Lowest level of an octomino with free and repulsive walls

· · A ·
B C D E
F · · G
H · · ·

In the union of these 8 unit squares, a particle has the energy ∫|∇ψ|² + ∮αψ², so that ∂ψ/∂n + αψ = 0 on the boundary. Here α = 2 along the right of FH and the right of EG; and α = 0 (free, or Neumann) on every other wall. Bound the lowest eigenvalue λ, in the continuum. Also bound s = ∫ψ² over the walls with α = 2, for the normalized ground state.

Bounds are rounded outwards (lower ones down, upper ones up). Gaps and the bounds on s come from the printed numbers.

A constant ψ gives λ ≤ (2×4)/8 = 1. Along a straight run of squares, the energy per unit probability is at least the lowest level of an interval with the same length and end coefficients.

direction | runs | length | α at the ends | level ≥
along x | A | 1 | 0, 0 | 0
along x | BCDE | 4 | 0, 2 | 0.122
along x | F, G, H | 1 | 0, 2 | 1.159
along y | AD, EG | 2 | 0, 0 | 0
along y | BFH | 3 | 0, 0 | 0
along y | C | 1 | 0, 0 | 0

No square's two runs are cheaper than A's, so slicing gives only λ ≥ 0.

From above, try a piecewise bilinear ψ with these corner values:

 ·  · 19 19  ·
12 14 16 15  4
10  9 16 10  4
 6  2  ·  6  3
 3  2  ·  ·  ·

Summed over A to H, ∫|∇ψ|² = (76 + 84 + 184 + 136 + 496 + 228 + 168 + 60)/6 = 716/3 and ∫ψ² = (10750 + 4596 + 6892 + 7372 + 2692 + 1752 + 1272 + 408)/36 = 17867/18. The integral of ψ² is 200/3 where α = 2. So λ ≤ 6696/17867 ≤ 0.3748.

Hersch's method gives each shared edge its own number p, and adds p∫ψ² over that edge to the energy on one side and −p∫ψ² on the other, which changes nothing in total. Each square then separates into intervals with these Robin coefficients at their ends (α at walls), and λ is at least the lowest square's level. The table gives each interval's two coefficients and its ground state, with rounded constants and coordinates measured within the square, and adds up the exact levels, each rounded down.

square | x ends: ground state | y ends: ground state | level ≥
A | (0, 0): 1 | (0.32, 0): cos(0.537(1−y)) | 0.288
B | (0, −0.35): cosh(0.628x) | (0.89, 0): cos(0.824(1−y)) | −0.395 + 0.678 = 0.283
C | (0.35, −0.02): cos(0.539x − 0.58) | (0, 0): 1 | 0.290
D | (0.02, 0.79): cos(0.802x − 0.025) | (0, −0.32): cosh(0.598y) | 0.643 − 0.358 = 0.285
E | (−0.79, 2): sinh(0.515(1−x) + 0.26) | (0.68, 0): cos(0.742(1−y)) | −0.265 + 0.550 = 0.285
F | (0, 2): cos(1.08x) | (0.68, −0.89): cosh(0.934y + 0.92) | 1.159 − 0.874 = 0.285
G | (0, 2): cos(1.08x) | (0, −0.68): cosh(0.930y) | 1.159 − 0.866 = 0.293
H | (0, 2): cos(1.08x) | (0, −0.68): cosh(0.930y) | 1.159 − 0.866 = 0.293

Hence λ ≥ 0.283, set by B. Subdividing tightens this. Each row below uses the optimal p on its grid for the lower bound, and Rayleigh–Ritz with piecewise biquadratic functions for the upper one. Graded parts grow as 1:3:5:… from both ends.

parts per side | numbers p | functions | lower | upper | gap/upper | time
1 | 7 | 51 | 0.287 | 0.323 | 11% | 5 ms
2 equal | 46 | 165 | 0.300 | 0.318 | 5.7% | 10 ms
4 graded | 220 | 585 | 0.3095 | 0.3143 | 1.5% | 20 ms
8 graded | 952 | 2193 | 0.3124 | 0.3138 | 0.45% | 60 ms
16 graded | 3952 | 8481 | 0.31331 | 0.31364 | 0.11% | 0.3 s

If α = 2 is changed to β, the old ground state shows that the new level is at most 0.31364 + (β − 2)s.

β | lower | upper | hence
1 | 0.24351 | 0.24380 | s ≤ 0.0702
1.8 | 0.30354 | 0.30406 | s ≤ 0.0505
2.2 | 0.32136 | 0.32199 | s ≥ 0.0386
3 | 0.34585 | 0.34663 | s ≥ 0.0322

The best biquadratic trial state has s = 0.0446, with 50.9% along the right of EG and 49.1% along the right of FH.